# Anderson's bound from overlapping clusters, with boundary terms: 7 electrons in 7 orbitals of CH₂=CH···H···SCH₃ with H1 1.12 Å from C2 and 2.03 Å from S

The reacting complex CH₂=CH···H···SCH₃, with H1 1.12 Å from C2 and 2.03 Å from S, in a straight line. Bond lengths in Å: C2–H4 1.08; S–C8 1.82. We keep 7 electrons in 7 atom-centred combinations of ROHF/6-31G orbitals of the doublet, and freeze the other 34. They are 1 = sp(C2→H4), 2 = s(H4), 3 = sp(S→C8), 4 = sp(C8→S), 5 = s(H1), 6 = sp(C2→H1), 7 = p(S). Only the Coulomb integrals (pp|qq) and the larger exchange integrals (pq|pq) are kept, and the mean field of the others is included in h. Off-diagonal elements of h that are smaller than 40 millihartree are dropped.

H = Σ h_pq E_pq + ½ Σ (pq|rs) (E_pq E_rs − δ_qr E_ps), where E_pq = a†_p↑ a_q↑ + a†_p↓ a_q↓. It is defined by these rounded integrals, in units of 10 millihartree, with h_pq = h_qp and (pq|rs) = (qp|rs) = (rs|pq). Any others are zero.
h11 = −246, h22 = −189, h33 = −205, h44 = −187, h55 = −224, h66 = −250, h77 = −194, h12 = −42, h16 = −8, h25 = −7, h34 = −31, h56 = −42, h57 = 13
(11|11) = 81, (11|22) = 50, (11|33) = 16, (11|44) = 14, (11|55) = 37, (11|66) = 65, (11|77) = 16, (22|22) = 82, (22|33) = 14, (22|44) = 14, (22|55) = 25, (22|66) = 37, (22|77) = 14, (33|33) = 58, (33|44) = 39, (33|55) = 26, (33|66) = 18, (33|77) = 46, (44|44) = 73, (44|55) = 20, (44|66) = 15, (44|77) = 30, (55|55) = 86, (55|66) = 50, (55|77) = 28, (66|66) = 80, (66|77) = 19, (77|77) = 49
(16|16) = 7, (37|37) = 4

Proved bounds are rounded outwards, and the gaps between them come from the printed numbers. Means, estimates and other approximate numbers below are rounded one at a time, so a list of them can miss its exact total in the last digit, and one that shows as zero may just be small. The bounds and gains that are used to compare choices come from unrounded coefficients, so a proof with rounded ones can differ from them. Choices that are combined are tuned again together, so their gains do not simply add.

The aim is to bound the lowest energy E of 7 electrons from below. If H is a sum of terms H_c on small clusters, and each has the lowest level e_c, then every H_c − e_c is a sum of squares, and E ≥ Σ e_c. Let z1 = E_11 − 1 be the excess of electrons in orbital 1, S1 its spin, T12 = E_12 + E_21 a hop and P12 = (E_12² + E_21²)/2 a pair hop, and so on.

## A trial state

For an upper bound use a Gutzwiller state ψ. Start from the determinant with these molecular orbitals, given as unnormalized combinations of orbitals 1 to 7:
two electrons in each of (49, 50, 0, 0, 0, 1, 3), (0, 0, 1, 1, 0, 0, 0) and (0, 0, 0, 0, 40, 50, −19)
one up electron in (−1, −2, 0, 0, 4, 16, 50)
Expand it in occupations of the original orbitals, and multiply each term by g_p for every doubly occupied p, with g = (1, 0.7, 0.8, 0.8, 0.95, 0.7, 0.55).
Summing exactly over its determinants gives ⟨z⟩ ≈ (0.13, −0.13, 0.00, 0.00, −0.10, 0.08, 0.02) and E ≤ −1100.91.

## Making H short-ranged

Choose a few clusters so that every hop and exchange integral lies in one, preferring those whose couplings are strong and share an orbital: A = {1, 2, 5}, B = {1, 2, 6}, C = {1, 5, 6}, D = {3, 4, 7} and F = {5, 6, 7}. We allow at most five clusters of three orbitals, and stop sooner if an extra one would add little in that respect.
In terms of the z, H has the constant −907.5, the linear terms −11 z1 + 6 z2 − 19 z3 − 18.5 z4 + 5 z5 − 9.5 z6 − 18.5 z7, and the repulsion ½ Σ J_pq z_p z_q, with J_pq = (pp|qq) − ½ (pq|pq) for p ≠ q and J_pp = (pp|pp). An exchange integral also contributes (pq|pq)(P_pq − 2 S_p·S_q). The repulsion reaches beyond the clusters, so split it into a part that fits inside them and a long-ranged part W(z) that is a sum of squares when the charges add up to zero. The more is kept inside, the less is lost with W. Tuned numerically for clusters that share each term equally, and rounded, the part inside is
8.7 z1² + 8.7 z2² + 10.4 z3² + 26.3 z4² + 13.4 z5² + 7.5 z6² + 29.4 z7² − 13.1 z1 z2 − 3.7 z1 z5 + 14.6 z1 z6 − 11.5 z2 z5 − 7 z2 z6 + 11.7 z3 z4 + 45.1 z3 z7 + 35.8 z4 z7 − 10.1 z5 z6 + 6.2 z5 z7 − 4.2 z6 z7
Exact elimination shows that the rest, W, is nonnegative for charges that add up to zero. So W(z − m) ≥ 0 for m = (0.1, −0.1, 0, 0, −0.1, 0.1, 0), which is near ⟨z⟩ and has the same sum as z. Dropping that square leaves W(z) − W(z − m), which has at most a constant and terms that are linear in z. Since Σ z = 0, we can also take a tuned chemical potential μ = −1.6 from every linear term and put it in the constant, which matters because the number of electrons in a cluster is not fixed. Then
H ≥ −907.517 − 8.73 z1 + 8.2 z2 − 18 z3 − 17.4 z4 + 7.11 z5 − 7.12 z6 − 16.56 z7 + 8.7 z1² + 8.7 z2² + 10.4 z3² + 26.3 z4² + 13.4 z5² + 7.5 z6² + 29.4 z7² − 13.1 z1 z2 − 3.7 z1 z5 + 14.6 z1 z6 − 11.5 z2 z5 − 7 z2 z6 + 11.7 z3 z4 + 45.1 z3 z7 + 35.8 z4 z7 − 10.1 z5 z6 + 6.2 z5 z7 − 4.2 z6 z7 − 42 T12 − 8 T16 − 14 S1·S6 + 7 P16 − 7 T25 − 31 T34 − 8 S3·S7 + 4 P37 − 42 T56 + 13 T57

## Equal shares

Divide each term about equally among the clusters that contain it:
HA = −2.9 z1 + 4.1 z2 + 2.4 z5 + 2.9 z1² + 4.3 z2² + 4.5 z5² − 6.5 z1 z2 − 21 T12 − 1.9 z1 z5 − 11.5 z2 z5 − 7 T25
HB = −2.9 z1 + 4.1 z2 − 2.4 z6 + 2.9 z1² + 4.4 z2² + 2.5 z6² − 6.6 z1 z2 − 21 T12 + 7.3 z1 z6 − 4 T16 − 7 S1·S6 + 3.5 P16 − 7 z2 z6
HC = −2.93 z1 + 2.4 z5 − 2.4 z6 + 2.9 z1² + 4.5 z5² + 2.5 z6² − 1.8 z1 z5 + 7.3 z1 z6 − 4 T16 − 7 S1·S6 + 3.5 P16 − 5 z5 z6 − 21 T56
HD = −18 z3 − 17.4 z4 − 8.3 z7 + 10.4 z3² + 26.3 z4² + 14.7 z7² + 11.7 z3 z4 − 31 T34 + 45.1 z3 z7 − 8 S3·S7 + 4 P37 + 35.8 z4 z7
HF = 2.31 z5 − 2.32 z6 − 8.26 z7 + 4.4 z5² + 2.5 z6² + 14.7 z7² − 5.1 z5 z6 − 21 T56 + 6.2 z5 z7 + 13 T57 − 4.2 z6 z7

| cluster | lowest level, rounded down, with its three best numbers of electrons |
| --- | --- |
| A | −37.82 with 2 (singlet); −37.81 with 3 (doublet); −32.26 with 4 (singlet) |
| B | −35.61 with 2 (singlet); −36.81 with 3 (doublet); −36.83 with 4 (singlet) |
| C | −33.42 with 2 (singlet); −37.45 with 3 (doublet); −37.45 with 4 (singlet) |
| D | −28.38 with 2 (singlet); −50.89 with 3 (doublet); −46.9 with 4 (singlet) |
| F | −32.92 with 2 (singlet); −42.46 with 3 (doublet); −42.41 with 4 (singlet) |

So E ≥ −907.517 − 37.82 − 36.83 − 37.45 − 50.89 − 42.46 = −1112.967.

## Where the clusters disagree

The bound can be low because we dropped a square, or because the separate ground states of the clusters fail to fit together into one state of all the electrons. To fit, they must at least agree about the orbitals that they share. We compare seven types of operator on those orbitals: charges, squared charges, products of charges, hops, spin couplings, pair hops and hops times charges, by which we mean (z_p + z_q) T_pq. Here are the means in those ground states, for up to three operators of each type, on which they differ most.

| operator | in each cluster | in ψ |
| --- | --- | --- |
| z1 | 0.17 in A, −0.11 in B, 0.96 in C | 0.13 |
| z5 | −0.90 in A, 0.10 in C, −0.10 in F | −0.10 |
| z6 | 0.96 in B, −0.06 in C, 0.03 in F | 0.08 |
| z1² | 0.46 in A, 0.44 in B, 0.97 in C | 0.42 |
| z5² | 0.91 in A, 0.43 in C, 0.46 in F | 0.41 |
| z6² | 0.96 in B, 0.44 in C, 0.39 in F | 0.40 |
| T12 | 1.84 in A, 1.92 in B | 1.95 |
| S1·S2 | −0.37 in A, −0.41 in B | −0.43 |
| P12 | 0.36 in A, 0.40 in B | 0.40 |
| (z1 + z2) T12 | −0.09 in A, 0.03 in B | 0.00 |
| z1 z5 | −0.21 in A, 0.09 in C | −0.01 |
| T15 | 0.67 in A, −0.32 in C | −0.01 |
| S1·S5 | −0.04 in A, −0.02 in C | 0.00 |
| P15 | 0.04 in A, −0.02 in C | 0.00 |
| (z1 + z5) T15 | −0.27 in A, −0.17 in C | 0.00 |
| z1 z6 | −0.13 in B, −0.09 in C | 0.01 |
| z5 z6 | −0.42 in C, −0.34 in F | −0.39 |
| T56 | 1.94 in C, 1.73 in F | 1.90 |
| S5·S6 | −0.41 in C, −0.34 in F | −0.42 |
| P56 | 0.41 in C, 0.34 in F | 0.38 |
| (z5 + z6) T56 | 0.03 in C, −0.06 in F | −0.02 |

Adding x times an operator to one cluster and taking it from another leaves the sum unchanged. To first order it raises the bound by x times the difference of the means, so it should be added where its mean is larger. But that holds only until another level of a cluster becomes its lowest, which can be almost at once, as tuning μ tends to leave two levels nearly tied. So the means are only a guide. Even operators that aren't in H can be moved.

Here is the bound when some types of operator may be moved in the best way, with μ and the split of the repulsion tuned again each time (computed, not proved). With exactly equal shares it is about −1112.85, and all the types together would give about −1106.40. To find which of them matter, add them one at a time, best first. Stop at four, or once all the rest would gain less than 1 millihartree or 8% of the remaining gap to the upper bound. Besides rounding, two things can make a proof fall short of these bounds: its tuning favours small coefficients, and leaves W a safety margin.

Alone: charges, −1109.80; squared charges, −1110.00; products of charges, −1111.14; hops, −1111.31; spin couplings, −1112.20; pair hops, −1112.39; hops times charges, −1112.41. Take the charges.

Adding next: squared charges, −1108.01; products of charges, −1109.05; hops, −1109.45; spin couplings, −1109.70; pair hops, −1109.70; hops times charges, −1109.60. Take the squared charges.

Adding next: products of charges, −1107.37; hops, −1107.90; spin couplings, −1107.81; pair hops, −1107.93; hops times charges, −1107.98. Take the products of charges.

Adding next: hops, −1107.00; spin couplings, −1107.13; pair hops, −1107.01; hops times charges, −1107.14. Take the hops.

## A second bound

Tuned again for that choice, and rounded, the part inside is
25.7 z1² + 27.4 z2² + 23.9 z3² + 31.2 z4² + 1.6 z5² + 8.6 z6² + 20 z7² + 22.2 z1 z2 − 11.8 z1 z5 + 20.8 z1 z6 − 20.3 z2 z5 − 1.8 z2 z6 + 30.6 z3 z4 + 48.6 z3 z7 + 37.5 z4 z7 − 21.5 z5 z6 − 16.2 z5 z7 − 16.5 z6 z7
Exact elimination shows that the new W is also nonnegative for charges that add up to zero. With the same m, and μ = −11.4,
H ≥ −907.503 − 0.23 z1 + 16.81 z2 − 8.2 z3 − 7.6 z4 + 15.62 z5 + 1.22 z6 − 7.77 z7 + 25.7 z1² + 27.4 z2² + 23.9 z3² + 31.2 z4² + 1.6 z5² + 8.6 z6² + 20 z7² + 22.2 z1 z2 − 11.8 z1 z5 + 20.8 z1 z6 − 20.3 z2 z5 − 1.8 z2 z6 + 30.6 z3 z4 + 48.6 z3 z7 + 37.5 z4 z7 − 21.5 z5 z6 − 16.2 z5 z7 − 16.5 z6 z7 − 42 T12 − 8 T16 − 14 S1·S6 + 7 P16 − 7 T25 − 31 T34 − 8 S3·S7 + 4 P37 − 42 T56 + 13 T57

Letting the charges, squared charges, products of charges and hops move, and rounding, gives
HA = 2.7 z1 + 7.7 z2 − 0.2 z5 + 14.1 z1² + 19.8 z2² + 0.8 z5² + 24.9 z1 z2 − 12.7 T12 − 19.1 z1 z5 + 0.2 T15 − 20.3 z2 z5 − 7 T25
HB = −2.5 z1 + 9.11 z2 − 1.8 z6 + 11.8 z1² + 7.6 z2² + 0.7 z6² − 2.7 z1 z2 − 29.3 T12 + 9.9 z1 z6 − 5.9 T16 − 7 S1·S6 + 3.5 P16 − 1.8 z2 z6
HC = −0.43 z1 + 1.4 z5 − 2.4 z6 − 0.2 z1² + 1.4 z5² + 8.6 z6² + 7.3 z1 z5 − 0.2 T15 + 10.9 z1 z6 − 2.1 T16 − 7 S1·S6 + 3.5 P16 + 0.2 z5 z6 − 12.8 T56
HD = −8.2 z3 − 7.6 z4 − 2.4 z7 + 23.9 z3² + 31.2 z4² + 3 z7² + 30.6 z3 z4 − 31 T34 + 48.6 z3 z7 − 8 S3·S7 + 4 P37 + 37.5 z4 z7
HF = 14.42 z5 + 5.42 z6 − 5.37 z7 − 0.6 z5² − 0.7 z6² + 17 z7² − 21.7 z5 z6 − 29.2 T56 − 16.2 z5 z7 + 13 T57 − 16.5 z6 z7

| cluster | lowest level, rounded down, with its three best numbers of electrons |
| --- | --- |
| A | −22.65 with 2 (singlet); −22.74 with 3 (doublet); −22.75 with 4 (singlet) |
| B | −50.69 with 2 (singlet); −50.64 with 3 (doublet); −50.66 with 4 (singlet) |
| C | −22.2 with 2 (singlet); −22.18 with 3 (doublet); −22.17 with 4 (singlet) |
| D | −46.35 with 2 (singlet); −51.09 with 3 (doublet); −51.05 with 4 (singlet) |
| F | −53.17 with 0 (singlet); −50.51 with 2 (singlet); −53.09 with 3 (doublet) |

So E ≥ −907.503 − 22.75 − 50.69 − 22.2 − 51.09 − 53.17 = −1107.403.

The lower bound is at most 6.50 below the upper bound. Evaluating each nonnegative part in ψ shows where that slack lies.

| part | slack |
| --- | --- |
| the dropped square W(z − m) | 1.57 |
| cluster A, above its lowest level | 1.53 |
| cluster B, above its lowest level | 1.49 |
| cluster C, above its lowest level | 1.32 |
| cluster D, above its lowest level | 0.25 |
| cluster F, above its lowest level | 0.32 |
| rounding of the total and of the rows above | 0.02 |

## Result

So, rounding outwards, −1107.41 ≤ E ≤ −1100.91 is proved for this Hamiltonian. The window is 6.50 wide (about 65 millihartree). Diagonalizing in floating point gives E ≈ −1101.36, which isn't part of the proof.

# The same method for 7 electrons in 7 orbitals of CH₂=CH···H···SCH₃ with H1 1.78 Å from C2 and 1.37 Å from S

The reacting complex CH₂=CH···H···SCH₃, with H1 1.78 Å from C2 and 1.37 Å from S, in a straight line. Bond lengths in Å: C2–H4 1.08; S–C8 1.82. We keep 7 electrons in 7 atom-centred combinations of ROHF/6-31G orbitals of the doublet, and freeze the other 34. They are 1 = sp(C2→H4), 2 = s(H4), 3 = sp(S→C8), 4 = sp(C8→S), 5 = s(H1), 6 = sp(S→H1), 7 = sp(C2). Only the Coulomb integrals (pp|qq) and the larger exchange integrals (pq|pq) are kept, and the mean field of the others is included in h. Off-diagonal elements of h that are smaller than 40 millihartree are dropped.

H = Σ h_pq E_pq + ½ Σ (pq|rs) (E_pq E_rs − δ_qr E_ps), where E_pq = a†_p↑ a_q↑ + a†_p↓ a_q↓. It is defined by these rounded integrals, in units of 10 millihartree, with h_pq = h_qp and (pq|rs) = (qp|rs) = (rs|pq). Any others are zero.
h11 = −236, h22 = −184, h33 = −216, h44 = −191, h55 = −234, h66 = −221, h77 = −225, h12 = −43, h17 = −9, h27 = 5, h34 = −31, h35 = −6, h36 = −6, h46 = −7, h56 = −33, h57 = −18
(11|11) = 82, (11|22) = 50, (11|33) = 16, (11|44) = 15, (11|55) = 29, (11|66) = 18, (11|77) = 59, (22|22) = 82, (22|33) = 14, (22|44) = 14, (22|55) = 21, (22|66) = 15, (22|77) = 35, (33|33) = 58, (33|44) = 39, (33|55) = 32, (33|66) = 49, (33|77) = 18, (44|44) = 73, (44|55) = 24, (44|66) = 30, (44|77) = 15, (55|55) = 84, (55|66) = 42, (55|77) = 36, (66|66) = 58, (66|77) = 21, (77|77) = 64
(17|17) = 6, (36|36) = 5

The aim is to bound the lowest energy E of 7 electrons from below.

## A trial state

For an upper bound use a Gutzwiller state ψ. Start from the determinant with these molecular orbitals, given as unnormalized combinations of orbitals 1 to 7:
two electrons in each of (50, 49, 0, 0, 0, 0, 5), (0, 0, 42, 50, −2, 3, −3) and (0, −2, 2, −1, 43, 50, 20)
one up electron in (3, −8, 2, 3, 2, −21, 50)
Expand it in occupations of the original orbitals, and multiply each term by g_p for every doubly occupied p, with g = (1, 0.7, 1, 0.65, 0.9, 0.75, 0.65).
Summing exactly over its determinants gives ⟨z⟩ ≈ (0.16, −0.15, 0.03, −0.03, −0.10, 0.12, −0.03) and E ≤ −1104.65.

## Making H short-ranged

Choose a few clusters so that every hop and exchange integral lies in one, preferring those whose couplings are strong and share an orbital: A = {1, 2, 7}, B = {1, 5, 7}, C = {3, 4, 6}, D = {3, 5, 6} and F = {5, 6, 7}. We allow at most five clusters of three orbitals, and stop sooner if an extra one would add little in that respect.
In terms of the z, H has the constant −920.5, the linear terms −11 z1 + 6 z2 − 21.5 z3 − 17.5 z4 − 8 z5 − 19.5 z6 − 12 z7, and the repulsion ½ Σ J_pq z_p z_q, with J_pq = (pp|qq) − ½ (pq|pq) for p ≠ q and J_pp = (pp|pp). An exchange integral also contributes (pq|pq)(P_pq − 2 S_p·S_q). The repulsion reaches beyond the clusters, so split it into a part that fits inside them and a long-ranged part W(z) that is a sum of squares when the charges add up to zero. Tuned numerically for clusters that share each term equally, and rounded, the part inside is
1.8 z1² − 0.8 z2² − 1.7 z3² + 15.7 z4² + 14.8 z5² − 0.2 z6² + 14.8 z7² − 30.7 z1 z2 + 5.5 z1 z5 + 14.4 z1 z7 − 6.9 z2 z7 − 11 z3 z4 − 0.6 z3 z5 + 1.3 z3 z6 − 4.8 z4 z6 − 12.1 z5 z6 + 1.1 z5 z7 − 10.7 z6 z7
Exact elimination shows that the rest, W, is nonnegative for charges that add up to zero. So W(z − m) ≥ 0 for m = (0.2, −0.2, 0, 0, −0.1, 0.1, 0), which is near ⟨z⟩ and has the same sum as z. Dropping that square leaves W(z) − W(z − m), which has at most a constant and terms that are linear in z. Since Σ z = 0, we can also take a tuned chemical potential μ = −14.9 from every linear term and put it in the constant, which matters because the number of electrons in a cluster is not fixed. Then
H ≥ −920.545 + 2.89 z1 + 19.72 z2 − 4.94 z3 − 1.32 z4 + 7.37 z5 − 3.57 z6 + 2.52 z7 + 1.8 z1² − 0.8 z2² − 1.7 z3² + 15.7 z4² + 14.8 z5² − 0.2 z6² + 14.8 z7² − 30.7 z1 z2 + 5.5 z1 z5 + 14.4 z1 z7 − 6.9 z2 z7 − 11 z3 z4 − 0.6 z3 z5 + 1.3 z3 z6 − 4.8 z4 z6 − 12.1 z5 z6 + 1.1 z5 z7 − 10.7 z6 z7 − 43 T12 − 9 T17 − 12 S1·S7 + 6 P17 + 5 T27 − 31 T34 − 6 T35 − 6 T36 − 10 S3·S6 + 5 P36 − 7 T46 − 33 T56 − 18 T57

## Equal shares

Divide each term about equally among the clusters that contain it:
HA = 1.4 z1 + 19.72 z2 + 0.8 z7 + 0.9 z1² − 0.8 z2² + 4.9 z7² − 30.7 z1 z2 − 43 T12 + 7.2 z1 z7 − 4.5 T17 − 6 S1·S7 + 3 P17 − 6.9 z2 z7 + 5 T27
HB = 1.49 z1 + 2.5 z5 + 0.8 z7 + 0.9 z1² + 4.9 z5² + 4.9 z7² + 5.5 z1 z5 + 7.2 z1 z7 − 4.5 T17 − 6 S1·S7 + 3 P17 + 0.6 z5 z7 − 9 T57
HC = −2.5 z3 − 1.32 z4 − 1.2 z6 − 0.8 z3² + 15.7 z4² − 0.1 z6² − 11 z3 z4 − 31 T34 + 0.7 z3 z6 − 3 T36 − 5 S3·S6 + 2.5 P36 − 4.8 z4 z6 − 7 T46
HD = −2.44 z3 + 2.5 z5 − 1.2 z6 − 0.9 z3² + 4.9 z5² − 0.1 z6² − 0.6 z3 z5 − 6 T35 + 0.6 z3 z6 − 3 T36 − 5 S3·S6 + 2.5 P36 − 6 z5 z6 − 16.5 T56
HF = 2.37 z5 − 1.17 z6 + 0.92 z7 + 5 z5² + 5 z7² − 6.1 z5 z6 − 16.5 T56 + 0.5 z5 z7 − 9 T57 − 10.7 z6 z7

| cluster | lowest level, rounded down, with its three best numbers of electrons |
| --- | --- |
| A | −72.23 with 2 (singlet); −74.39 with 3 (doublet); −68.75 with 4 (singlet) |
| B | −16.54 with 2 (singlet); −16.48 with 3 (doublet); −13.25 with 4 (singlet) |
| C | −52.57 with 2 (singlet); −52.54 with 3 (doublet); −52.29 with 4 (singlet) |
| D | −31.43 with 2 (singlet); −31.97 with 3 (doublet); −32.01 with 4 (singlet) |
| F | −31.22 with 2 (singlet); −31.63 with 3 (doublet); −31.5 with 4 (singlet) |

So E ≥ −920.545 − 74.39 − 16.54 − 52.57 − 32.01 − 31.63 = −1127.685.

## Where the clusters disagree

The bound can be low because we dropped a square, or because the separate ground states of the clusters fail to fit together into one state of all the electrons. Here are the means in those ground states, for up to three operators of each type, on which they differ most.

| operator | in each cluster | in ψ |
| --- | --- | --- |
| z1 | 0.16 in A, −0.88 in B | 0.16 |
| z3 | −0.01 in C, 0.97 in D | 0.03 |
| z6 | −0.91 in C, 0.10 in D, 0.07 in F | 0.12 |
| z1² | 0.43 in A, 0.88 in B | 0.43 |
| z3² | 0.42 in C, 0.97 in D | 0.40 |
| z6² | 0.91 in C, 0.43 in D, 0.40 in F | 0.41 |
| z1 z7 | −0.01 in A, −0.14 in B | −0.01 |
| T17 | 0.17 in A, 0.71 in B | 0.26 |
| S1·S7 | 0.02 in A, −0.04 in B | −0.01 |
| (z1 + z7) T17 | −0.08 in A, −0.38 in B | −0.01 |
| z3 z6 | −0.05 in C, 0.09 in D | 0.00 |
| T36 | 0.61 in C, −0.31 in D | 0.16 |
| P36 | 0.03 in C, −0.01 in D | 0.00 |
| (z3 + z6) T36 | −0.34 in C, −0.18 in D | 0.01 |
| S5·S6 | −0.42 in D, −0.36 in F | −0.39 |
| P56 | 0.40 in D, 0.35 in F | 0.35 |
| z5 z7 | −0.35 in B, −0.09 in F | −0.06 |
| T57 | 1.80 in B, 0.82 in F | 0.69 |
| S5·S7 | −0.40 in B, −0.10 in F | −0.07 |
| P57 | 0.32 in B, 0.09 in F | 0.06 |
| (z5 + z7) T57 | −0.12 in B, −0.04 in F | −0.08 |

Here is the bound when some types of operator may be moved in the best way, with μ and the split of the repulsion tuned again each time (computed, not proved). With exactly equal shares it is about −1127.43, and all the types together would give about −1114.45.

Alone: charges, −1125.93; squared charges, −1123.47; products of charges, −1125.91; hops, −1121.72; spin couplings, −1125.20; pair hops, −1126.14; hops times charges, −1126.72. Take the hops.

Adding next: charges, −1120.59; squared charges, −1119.49; products of charges, −1121.01; spin couplings, −1120.40; pair hops, −1120.96; hops times charges, −1121.05. Take the squared charges.

Adding next: charges, −1117.81; products of charges, −1117.91; spin couplings, −1117.67; pair hops, −1118.66; hops times charges, −1118.40. Take the spin couplings.

Adding next: charges, −1116.26; products of charges, −1116.41; pair hops, −1117.08; hops times charges, −1117.01. Take the charges.

## A second bound

Tuned again for that choice, and rounded, the part inside is
11.1 z1² + 19.4 z2² + 11.2 z3² + 22.6 z4² + 27 z5² + 14.7 z6² + 20.8 z7² + 1.9 z1 z5 + 20.9 z1 z7 + 6.9 z2 z7 + 8 z3 z4 + 2.8 z3 z5 + 14.8 z3 z6 + 2.8 z4 z6 + 14.6 z5 z6 + 13.4 z5 z7 + 3.1 z6 z7
Exact elimination shows that the new W is also nonnegative for charges that add up to zero. With the same m, and μ = −11.4,
H ≥ −920.517 + 1.45 z1 + 18.16 z2 − 9.45 z3 − 5.58 z4 + 4.36 z5 − 7.38 z6 + 0.33 z7 + 11.1 z1² + 19.4 z2² + 11.2 z3² + 22.6 z4² + 27 z5² + 14.7 z6² + 20.8 z7² + 1.9 z1 z5 + 20.9 z1 z7 + 6.9 z2 z7 + 8 z3 z4 + 2.8 z3 z5 + 14.8 z3 z6 + 2.8 z4 z6 + 14.6 z5 z6 + 13.4 z5 z7 + 3.1 z6 z7 − 43 T12 − 9 T17 − 12 S1·S7 + 6 P17 + 5 T27 − 31 T34 − 6 T35 − 6 T36 − 10 S3·S6 + 5 P36 − 7 T46 − 33 T56 − 18 T57

Letting the hops, squared charges, spin couplings and charges move, and rounding, gives
HA = 1.8 z1 + 18.16 z2 + 0.7 z7 + 9.5 z1² + 19.4 z2² − 0.4 z7² − 43 T12 + 10.4 z1 z7 − 8.4 T17 − 11.6 S1·S7 + 3 P17 + 6.9 z2 z7 + 5 T27
HB = −0.35 z1 − 0.2 z5 − 1.2 z7 + 1.6 z1² + 1.4 z5² + 19.7 z7² + 1.9 z1 z5 + 10.5 z1 z7 − 0.6 T17 − 0.4 S1·S7 + 3 P17 + 6.7 z5 z7 − 5.5 T57 − 7.7 S5·S7
HC = −7.9 z3 − 5.58 z4 − 1.1 z6 + 11.5 z3² + 22.6 z4² − 1.6 z6² + 8 z3 z4 − 31 T34 + 7.4 z3 z6 − 3.9 T36 − 20.4 S3·S6 + 2.5 P36 + 2.8 z4 z6 − 7 T46
HD = −1.55 z3 − 0.5 z5 − 6.6 z6 − 0.3 z3² + 19.9 z5² + 24.4 z6² + 2.8 z3 z5 − 6 T35 + 7.4 z3 z6 − 2.1 T36 + 10.4 S3·S6 + 2.5 P36 + 7.3 z5 z6 − 20.6 T56 − 24.8 S5·S6
HF = 5.06 z5 + 0.32 z6 + 0.83 z7 + 5.7 z5² − 8.1 z6² + 1.5 z7² + 7.3 z5 z6 − 12.4 T56 + 24.8 S5·S6 + 6.7 z5 z7 − 12.5 T57 + 7.7 S5·S7 + 3.1 z6 z7

| cluster | lowest level, rounded down, with its three best numbers of electrons |
| --- | --- |
| A | −76.01 with 2 (singlet); −76.05 with 3 (doublet); −76.11 with 4 (singlet) |
| B | −2.01 with 2 (singlet); −2.03 with 3 (doublet); −2.01 with 4 (singlet) |
| C | −53.24 with 2 (singlet); −53.26 with 3 (doublet); −53.27 with 4 (singlet) |
| D | −17.65 with 2 (singlet); −17.73 with 3 (doublet); −17.76 with 4 (singlet) |
| F | −46.88 with 2 (singlet); −46.86 with 3 (doublet); −46.79 with 4 (singlet) |

So E ≥ −920.517 − 76.11 − 2.03 − 53.27 − 17.76 − 46.88 = −1116.567.

The lower bound is at most 11.92 below the upper bound.

| part | slack |
| --- | --- |
| the dropped square W(z − m) | 2.25 |
| cluster A, above its lowest level | 0.50 |
| cluster B, above its lowest level | 1.72 |
| cluster C, above its lowest level | 1.73 |
| cluster D, above its lowest level | 4.51 |
| cluster F, above its lowest level | 1.19 |
| rounding of the total and of the rows above | 0.02 |

## Result

So, rounding outwards, −1116.57 ≤ E ≤ −1104.65 is proved for this Hamiltonian. The window is 11.92 wide (about 119 millihartree). Diagonalizing in floating point gives E ≈ −1105.31, which isn't part of the proof.

# The same method for 7 electrons in 7 orbitals of CH₂=CH···H···SCH₃ with H1 2.37 Å from C2 and 1.34 Å from S

The reacting complex CH₂=CH···H···SCH₃, with H1 2.37 Å from C2 and 1.34 Å from S, in a straight line. Bond lengths in Å: C2–H4 1.08; S–C8 1.82. We keep 7 electrons in 7 atom-centred combinations of ROHF/6-31G orbitals of the doublet, and freeze the other 34. They are 1 = sp(C2→H4), 2 = s(H4), 3 = sp(S→C8), 4 = sp(C8→S), 5 = s(H1), 6 = sp(S→H1), 7 = sp(C2). Only the Coulomb integrals (pp|qq) and the larger exchange integrals (pq|pq) are kept, and the mean field of the others is included in h. Off-diagonal elements of h that are smaller than 40 millihartree are dropped.

H = Σ h_pq E_pq + ½ Σ (pq|rs) (E_pq E_rs − δ_qr E_ps), where E_pq = a†_p↑ a_q↑ + a†_p↓ a_q↓. It is defined by these rounded integrals, in units of 10 millihartree, with h_pq = h_qp and (pq|rs) = (qp|rs) = (rs|pq). Any others are zero.
h11 = −221, h22 = −175, h33 = −209, h44 = −186, h55 = −217, h66 = −214, h77 = −208, h12 = −43, h17 = −9, h27 = 5, h34 = −31, h35 = −6, h36 = −7, h46 = −7, h56 = −33, h57 = −8
(11|11) = 82, (11|22) = 50, (11|33) = 14, (11|44) = 13, (11|55) = 22, (11|66) = 15, (11|77) = 57, (22|22) = 82, (22|33) = 12, (22|44) = 12, (22|55) = 17, (22|66) = 13, (22|77) = 34, (33|33) = 58, (33|44) = 39, (33|55) = 32, (33|66) = 50, (33|77) = 15, (44|44) = 73, (44|55) = 24, (44|66) = 31, (44|77) = 14, (55|55) = 81, (55|66) = 42, (55|77) = 27, (66|66) = 59, (66|77) = 17, (77|77) = 62
(17|17) = 5, (36|36) = 5

The aim is to bound the lowest energy E of 7 electrons from below.

## A trial state

For an upper bound use a Gutzwiller state ψ. Start from the determinant with these molecular orbitals, given as unnormalized combinations of orbitals 1 to 7:
two electrons in each of (25, 25, 0, 0, 0, 0, 2), (0, 0, 42, 50, −2, 2, −1) and (0, −1, 2, −2, 49, 50, 6)
one up electron in (3, −7, 1, 1, 1, −6, 50)
Expand it in occupations of the original orbitals, and multiply each term by g_p for every doubly occupied p, with g = (1, 0.7, 1, 0.65, 0.8, 0.85, 1).
Summing exactly over its determinants gives ⟨z⟩ ≈ (0.15, −0.13, 0.03, −0.03, −0.05, 0.05, −0.01) and E ≤ −1064.34.

## Making H short-ranged

Choose a few clusters so that every hop and exchange integral lies in one, preferring those whose couplings are strong and share an orbital: A = {1, 2, 7}, B = {3, 4, 6}, C = {3, 5, 6}, D = {4, 5, 6} and F = {5, 6, 7}. We allow at most five clusters of three orbitals, and stop sooner if an extra one would add little in that respect.
In terms of the z, H has the constant −885, the linear terms −11.5 z1 + 4 z2 − 20.5 z3 − 16.5 z4 − 12.5 z5 − 19 z6 − 15.5 z7, and the repulsion ½ Σ J_pq z_p z_q, with J_pq = (pp|qq) − ½ (pq|pq) for p ≠ q and J_pp = (pp|pp). An exchange integral also contributes (pq|pq)(P_pq − 2 S_p·S_q). The repulsion reaches beyond the clusters, so split it into a part that fits inside them and a long-ranged part W(z) that is a sum of squares when the charges add up to zero. Tuned numerically for clusters that share each term equally, and rounded, the part inside is
22.3 z1² + 33.6 z2² − 0.7 z3² + 3 z4² + 19.5 z5² + 2.8 z6² + 11.1 z7² + 25.1 z1 z2 + 25.3 z1 z7 + 14 z2 z7 − 23.8 z3 z4 − 5.3 z3 z5 − 0.3 z3 z6 − 14.2 z4 z5 − 19.2 z4 z6 − 3.2 z5 z6 − 7.3 z5 z7 − 13.3 z6 z7
Exact elimination shows that the rest, W, is nonnegative for charges that add up to zero. So W(z − m) ≥ 0 for m = (0.1, −0.1, 0, 0, 0, 0, 0), which is near ⟨z⟩ and has the same sum as z. Dropping that square leaves W(z) − W(z − m), which has at most a constant and terms that are linear in z. Since Σ z = 0, we can also take a tuned chemical potential μ = −14.9 from every linear term and put it in the constant, which matters because the number of electrons in a cluster is not fixed. Then
H ≥ −885.012 + 4.65 z1 + 19.91 z2 − 5.4 z3 − 1.5 z4 + 2.9 z5 − 3.9 z6 + 0.32 z7 + 22.3 z1² + 33.6 z2² − 0.7 z3² + 3 z4² + 19.5 z5² + 2.8 z6² + 11.1 z7² + 25.1 z1 z2 + 25.3 z1 z7 + 14 z2 z7 − 23.8 z3 z4 − 5.3 z3 z5 − 0.3 z3 z6 − 14.2 z4 z5 − 19.2 z4 z6 − 3.2 z5 z6 − 7.3 z5 z7 − 13.3 z6 z7 − 43 T12 − 9 T17 − 10 S1·S7 + 5 P17 + 5 T27 − 31 T34 − 6 T35 − 7 T36 − 10 S3·S6 + 5 P36 − 7 T46 − 33 T56 − 8 T57

## Equal shares

Divide each term about equally among the clusters that contain it:
HA = 4.65 z1 + 19.91 z2 + 0.2 z7 + 22.3 z1² + 33.6 z2² + 5.5 z7² + 25.1 z1 z2 − 43 T12 + 25.3 z1 z7 − 9 T17 − 10 S1·S7 + 5 P17 + 14 z2 z7 + 5 T27
HB = −2.7 z3 − 0.8 z4 − z6 − 0.3 z3² + 1.5 z4² + 0.7 z6² − 23.8 z3 z4 − 31 T34 − 0.1 z3 z6 − 3.5 T36 − 5 S3·S6 + 2.5 P36 − 9.6 z4 z6 − 3.5 T46
HC = −2.7 z3 + z5 − z6 − 0.4 z3² + 6.5 z5² + 0.7 z6² − 5.3 z3 z5 − 6 T35 − 0.2 z3 z6 − 3.5 T36 − 5 S3·S6 + 2.5 P36 − 1.1 z5 z6 − 11 T56
HD = −0.7 z4 + z5 − z6 + 1.5 z4² + 6.5 z5² + 0.7 z6² − 14.2 z4 z5 − 9.6 z4 z6 − 3.5 T46 − 1.1 z5 z6 − 11 T56
HF = 0.9 z5 − 0.9 z6 + 0.12 z7 + 6.5 z5² + 0.7 z6² + 5.6 z7² − z5 z6 − 11 T56 − 7.3 z5 z7 − 8 T57 − 13.3 z6 z7

| cluster | lowest level, rounded down, with its three best numbers of electrons |
| --- | --- |
| A | −70.23 with 2 (singlet); −74.91 with 3 (doublet); −69.19 with 4 (singlet) |
| B | −51.68 with 2 (singlet); −51.71 with 3 (doublet); −51.42 with 4 (singlet) |
| C | −22.37 with 2 (singlet); −22.34 with 3 (doublet); −21.79 with 4 (singlet) |
| D | −18.85 with 3 (doublet); −18.8 with 4 (singlet); −18.83 with 5 (doublet) |
| F | −20.12 with 2 (singlet); −20.99 with 3 (doublet); −20.97 with 4 (singlet) |

So E ≥ −885.012 − 74.91 − 51.71 − 22.37 − 18.85 − 20.99 = −1073.842.

## Where the clusters disagree

The bound can be low because we dropped a square, or because the separate ground states of the clusters fail to fit together into one state of all the electrons. Here are the means in those ground states, for up to three operators of each type, on which they differ most.

| operator | in each cluster | in ψ |
| --- | --- | --- |
| z3 | 0.00 in B, −0.67 in C | 0.03 |
| z5 | −0.22 in C, −0.06 in D, −0.05 in F | −0.05 |
| z6 | 0.03 in B, −0.12 in C, 0.06 in D, 0.05 in F | 0.05 |
| z3² | 0.41 in B, 0.70 in C | 0.40 |
| z4² | 0.40 in B, 0.02 in D | 0.39 |
| z6² | 0.03 in B, 0.49 in C, 0.41 in D, 0.39 in F | 0.41 |
| z3 z6 | −0.02 in B, −0.09 in C | 0.00 |
| T36 | 0.22 in B, 1.08 in C | 0.16 |
| S3·S6 | 0.02 in B, −0.09 in C | 0.00 |
| P36 | 0.00 in B, 0.12 in C | 0.00 |
| (z3 + z6) T36 | 0.12 in B, −0.52 in C | 0.01 |
| T46 | 0.28 in B, 0.32 in D | 0.00 |
| (z4 + z6) T46 | 0.10 in B, 0.02 in D | 0.01 |
| z5 z6 | −0.28 in C, −0.40 in D, −0.36 in F | −0.40 |
| T56 | 1.64 in C, 1.93 in D, 1.81 in F | 1.94 |
| S5·S6 | −0.29 in C, −0.43 in D, −0.38 in F | −0.43 |
| P56 | 0.28 in C, 0.39 in D, 0.35 in F | 0.39 |
| (z5 + z6) T56 | −0.29 in C, 0.00 in D, 0.01 in F | 0.00 |

Here is the bound when some types of operator may be moved in the best way, with μ and the split of the repulsion tuned again each time (computed, not proved). With exactly equal shares it is about −1073.67, and all the types together would give about −1070.51.

Alone: charges, −1072.55; squared charges, −1073.01; products of charges, −1073.21; hops, −1073.18; spin couplings, −1073.40; pair hops, −1073.55; hops times charges, −1073.02. Take the charges.

Adding next: squared charges, −1072.26; products of charges, −1072.16; hops, −1072.21; spin couplings, −1072.34; pair hops, −1072.33; hops times charges, −1072.52. Take the products of charges.

Adding next: squared charges, −1071.03; hops, −1071.99; spin couplings, −1072.01; pair hops, −1072.10; hops times charges, −1072.12. Take the squared charges.

## A second bound

Tuned again for that choice, and rounded, the part inside is
42.9 z1² + 45.5 z2² + 8.5 z3² + 16.2 z4² + 15.8 z5² + 11.2 z6² + 20.5 z7² + 58 z1 z2 + 49.7 z1 z7 + 33.6 z2 z7 − 1.5 z3 z4 − 4.2 z3 z5 + 16 z3 z6 − 10.9 z4 z5 − 0.2 z4 z6 + 0.5 z5 z6 − 6.8 z5 z7 − 9.4 z6 z7
Exact elimination shows that the new W is also nonnegative for charges that add up to zero. With the same m, and μ = −8.5,
H ≥ −885.016 − 2.58 z1 + 12.6 z2 − 11.8 z3 − 7.9 z4 − 3.5 z5 − 10.3 z6 − 6.56 z7 + 42.9 z1² + 45.5 z2² + 8.5 z3² + 16.2 z4² + 15.8 z5² + 11.2 z6² + 20.5 z7² + 58 z1 z2 + 49.7 z1 z7 + 33.6 z2 z7 − 1.5 z3 z4 − 4.2 z3 z5 + 16 z3 z6 − 10.9 z4 z5 − 0.2 z4 z6 + 0.5 z5 z6 − 6.8 z5 z7 − 9.4 z6 z7 − 43 T12 − 9 T17 − 10 S1·S7 + 5 P17 + 5 T27 − 31 T34 − 6 T35 − 7 T36 − 10 S3·S6 + 5 P36 − 7 T46 − 33 T56 − 8 T57

Letting the charges, products of charges and squared charges move, and rounding, gives
HA = −2.58 z1 + 12.6 z2 − 5.6 z7 + 42.9 z1² + 45.5 z2² + 4.7 z7² + 58 z1 z2 − 43 T12 + 49.7 z1 z7 − 9 T17 − 10 S1·S7 + 5 P17 + 33.6 z2 z7 + 5 T27
HB = −10.5 z3 − 7.9 z4 − 0.7 z6 + 9.2 z3² + 15.6 z4² − 0.3 z6² − 1.5 z3 z4 − 31 T34 + 17.9 z3 z6 − 3.5 T36 − 5 S3·S6 + 2.5 P36 + 12.2 z4 z6 − 3.5 T46
HC = −1.3 z3 − 7 z5 − 8.4 z6 − 0.7 z3² + 10.7 z5² + 10.4 z6² − 4.2 z3 z5 − 6 T35 − 1.9 z3 z6 − 3.5 T36 − 5 S3·S6 + 2.5 P36 + 12.7 z5 z6 − 11 T56
HD = 0.9 z5 − 1.3 z6 + 0.6 z4² + 1.8 z5² + 6.7 z6² − 10.9 z4 z5 − 12.4 z4 z6 − 3.5 T46 − 1.2 z5 z6 − 11 T56
HF = 2.6 z5 + 0.1 z6 − 0.96 z7 + 3.3 z5² − 5.6 z6² + 15.8 z7² − 11 z5 z6 − 11 T56 − 6.8 z5 z7 − 8 T57 − 9.4 z6 z7

| cluster | lowest level, rounded down, with its three best numbers of electrons |
| --- | --- |
| A | −66.33 with 2 (singlet); −75.35 with 3 (doublet); −75.36 with 4 (singlet) |
| B | −51.29 with 2 (singlet); −51.3 with 3 (doublet); −51.35 with 4 (singlet) |
| C | −20.75 with 2 (singlet); −20.7 with 3 (doublet); −20.66 with 4 (singlet) |
| D | −18.29 with 3 (doublet); −18.26 with 4 (singlet); −18.28 with 5 (doublet) |
| F | −20.5 with 2 (singlet); −20.51 with 3 (doublet); −19.74 with 4 (singlet) |

So E ≥ −885.016 − 75.36 − 51.35 − 20.75 − 18.29 − 20.51 = −1071.276.

The lower bound is at most 6.94 below the upper bound.

| part | slack |
| --- | --- |
| the dropped square W(z − m) | 1.53 |
| cluster A, above its lowest level | 0.46 |
| cluster B, above its lowest level | 0.55 |
| cluster C, above its lowest level | 2.15 |
| cluster D, above its lowest level | 1.07 |
| cluster F, above its lowest level | 1.17 |
| rounding of the total and of the rows above | 0.01 |

## Result

So, rounding outwards, −1071.28 ≤ E ≤ −1064.34 is proved for this Hamiltonian. The window is 6.94 wide (about 69 millihartree). Diagonalizing in floating point gives E ≈ −1064.73, which isn't part of the proof.